Making a bootstrap see the offset charge of a loop of three Josephson junctions

Superconducting islands 1 and 2 and the ground, 0, are joined by the junctions 1–0, 1–2 (flux phase π) and 2–0. A junction of the default area, 1, has capacitance C and Josephson energy 1, in units of e²/2C. H = 4(n − g)ᵀc⁻¹(n − g) + V, where c is the capacitance matrix in units of C, nⱼ = −i ∂/∂φⱼ counts Cooper pairs, with no cut-off, the offset charges are g = (0.3, 0.5), and
  V = −cos φ₁ − cos φ₂ + cos(φ₁ − φ₂).
Bound the ground energy E₀.

Bounds, including those on the charging energy, ε and the shift, are rounded outwards (lower ones down, upper ones up). Gaps and percentages come from the printed numbers.

Here c = [2, −1; −1, 2], so the charging energy at g = 0 is (8n₁² + 8n₁n₂ + 8n₂²)/3. With the offsets it is (200n₁² + 200n₁n₂ + 200n₂² − 220n₁ − 260n₂ + 98)/75. With uⱼ = exp(iφⱼ), n − g has the same commutators as n, so squares alone can't prove more than the ground energy at g = 0. But charges are integers, which makes each of these products P nonnegative:
  n₁(n₁ − 1), n₂(n₂ − 1), (n₁ + n₂)(n₁ + n₂ − 1), (n₁ − n₂)(n₁ − n₂ + 1)

Subtracting
  0.4n₁(n₁ − 1) + 1.3n₂(n₂ − 1) + 0.2(n₁ + n₂)(n₁ + n₂ − 1)
leaves the charging energy (310n₁² + 340n₁n₂ + 175n₂² − 350n₁ − 295n₂ + 196)/150, which is at least 0.4315 for all real n. Its offset can only raise the energy, so E₀ ≥ 0.4315 + min ε, where ε is the local energy of any exp F under (62n₁² + 68n₁n₂ + 35n₂²)/30 + V. Take
  F = 0.33 cos φ₁ + 0.43 cos φ₂ − 0.47 cos(φ₁ − φ₂)
  ∂₁F = −0.33 sin φ₁ + 0.47 sin(φ₁ − φ₂)
  ∂₂F = −0.43 sin φ₂ − 0.47 sin(φ₁ − φ₂)
  ε = (−196294 − 186758 cos φ₁ − 212144 cos φ₂ + 67518 cos 2φ₁ + 96492 cos(φ₁ + φ₂) + 230908 cos(φ₁ − φ₂) + 64715 cos 2φ₂ − 86856 cos(2φ₁ − φ₂) − 4042 cos(φ₁ − 2φ₂) + 64061 cos(2φ₁ − 2φ₂))/600000
A sum of squares proves ε ≥ −0.76, so E₀ ≥ −0.3285. On the charge states (−1, 1), (0, 0), (0, 1), (1, 0), (1, 1),
  H = [3.44, 0.5, −0.5, 0, 0; 0.5, 98/75, −0.5, −0.5, 0; −0.5, −0.5, 38/75, 0.5, −0.5; 0, −0.5, 0.5, 1.04, −0.5; 0, 0, −0.5, −0.5, 218/75],
and the vector (0.12, 0.22, 1, −0.36, 0.11) gives E₀ ≤ 0.104.

Level L imposes ⟨O†O⟩ ≥ 0 on products of up to L of V's exponentials, or up to L − 1 and one charge, and ⟨O†PO⟩ ≥ 0 on products of up to L − 1. The duals are checked exactly. The gap is the distance to the best upper bound, relative to the shift E₀(g) − E₀(0) ≈ 0.396.

L | free moments | lower bound without P | with P | gap | seconds
1 | 20 | −0.57 | −0.325 | 0.85 | 0.04
2 | 98 | −0.3863 | 0.0035 | 0.024 | 0.4
3 | 248 | −0.38315 | 0.01269 | 7.3×10⁻⁴ | 8

A trial state with all |nⱼ| ≤ 15 gives E₀ ≤ 0.01298. At g = 0, the last bound without P and a similar trial state put E₀(0) in [−0.38315, −0.38299], so the shift lies in [0.39568, 0.39613]. At level 2 the heaviest term with P is about 0.97 O†PO, with P = n₂(n₂ − 1) and O ≈ 1 + 0.1u₁ − 0.1u₂ − 0.1u₂⁻¹ + 0.1u₁u₂⁻¹ + 0.1u₁⁻¹u₂, rounded to tenths and without any smaller terms.

kept at level 2 (selected cases) | lower bound | part of the full gain
no P | −0.3863 | 0%
only ⟨P⟩ ≥ 0 | −0.1566 | 58.9%
only single islands' P | −0.0377 | 89.4%
only P = n₁(n₁ − 1) | −0.2392 | 37.7%
only P = n₂(n₂ − 1) | −0.0948 | 74.8%
only P = (n₁ + n₂)(n₁ + n₂ − 1) | −0.3208 | 16.8%
everything | 0.0035 | 100%

The last optimum without P has ⟨n⟩ = g, and its least ⟨P⟩ is ⟨n₂(n₂ − 1)⟩ = −0.19, which no integer charge allows.

As the first offset varies:

g₁ | E₀, from level 2 and a trial state
0 | [0.0255, 0.0305]
0.1 | [0.0168, 0.0235]
0.2 | [0.0035, 0.0130]
0.4 | [0.0168, 0.0235]